Proving the ground-state spin of a ligand-bridged pair of ions of spin 1 and 3/2, with an extra electron as the hopping varies

The cluster has six orbitals and eight electrons, with model parameters in eV:
- ion A: orbitals d₁ and d₂ at ε = −4.4; U = 4, J = 0.8
- ligand L: orbital p at ε = −4; U = 4
- ion B: orbitals d₁, d₂ and d₃ at ε = −6.8; U = 4, J = 0.8
Each atom has Σ εᵢnᵢ + U Σ nᵢ↑nᵢ↓, plus Kanamori's (U − 5J/2)nᵢnⱼ − 2J Sᵢ·Sⱼ + J(c†ᵢ↑c†ᵢ↓cⱼ↓cⱼ↑ + h.c.) for each pair of its orbitals. The hopping −t Σσ (c†ᵢσ cⱼσ + h.c.) has t = 0.6 for A(d₁)–L(p) and B(d₁)–L(p).

Let H(λ) be this Hamiltonian with every hopping multiplied by λ. E(S) is the finite model's lowest energy with eight electrons and total spin S. Which spin is lowest at each point of 1 ≤ λ ≤ 2.4?

Lower bounds are rounded down, intervals where the spin is proved are rounded inwards, and those that contain a crossing outwards. Percentages come from the printed intervals.

Values on a grid prove nothing in between, but each E is a minimum of functions linear in λ, and so is concave. It therefore lies above the chord through any two lower bounds, between their points, and below the straight line ⟨H(λ)⟩ of any one trial state, whose slope is that state's hopping energy per unit λ. The lower bounds below come from verified Cholesky factorizations (the numbers of multiplets are 105 for S = 1 and 15 for S = 2; 0.1 s in all), and the lines from the lowest state at each point, rounded upwards.

λ | E(1) ≥ | line above E(1) | E(2) ≥ | line above E(2) | other spins ≥
1 | −25.0791 | −24.5246 − 0.5543λ | −25.1115 | −24.5624 − 0.5489λ | −25.0770
1.45 | −25.3808 | −24.247 − 0.7818λ | −25.3855 | −24.4307 − 0.6584λ | −25.3726
1.5 | −25.4205 | −24.2126 − 0.8051λ | −25.4187 | −24.4178 − 0.6672λ | −25.4113
1.7 | −25.5905 | −24.0716 − 0.8933λ | −25.5553 | −24.3697 − 0.6973λ | −25.5766
2 | −25.8764 | −23.8568 − 1.0097λ | −25.7698 | −24.3076 − 0.731λ | −25.8538
2.4 | −26.3065 | −23.5818 − 1.1352λ | −26.0688 | −24.2407 − 0.7616λ | −26.2707

The lines above E(2) from λ = 1 and 1.45 meet at λ ≈ 1.2027, at a height of −25.2226. The nearest rival chord, under E(1), is at −25.2150 there and clears both ends too, so S = 2 on that whole interval. Between λ = 1.45 and 1.5, the chord under E(1) minus the line −24.4307 − 0.6584λ above E(2) goes from 0.00458 to −0.0022, which gives S = 2 from 1.45 up to 1.483. Between λ = 1.5 and 1.45, the chord under E(2) minus the line −24.2126 − 0.8051λ above E(1) goes from 0.00155 to −0.005505, which gives S = 1 from 1.5 down to 1.4891. The points were chosen one at a time, each near the middle of a long stretch that was still open. Using every interval's chords and the lines from its two ends, they decide this much:

point added | proved | share of the range left open
1 and 2.4 | S = 2 on (1, 1.09); S = 1 on (2.28, 2.4) | 85%
1.5 | S = 2 on (1, 1.37); S = 1 on (1.5, 1.55) and (2.21, 2.4) | 56%
2 | S = 2 on (1, 1.37); S = 1 on (1.5, 1.61) and (1.83, 2.4) | 25%
1.7 | S = 2 on (1, 1.37); S = 1 on (1.5, 2.4) | 9.3%
1.45 | S = 2 on (1, 1.485); S = 1 on (1.4891, 2.4) | 0.29%

The quintet and the triplet cross somewhere in 1.4850 ≤ λ ≤ 1.4891. At λ = 1.5 their lines' slopes are −0.6672 and −0.8051, so raising λ favours the triplet.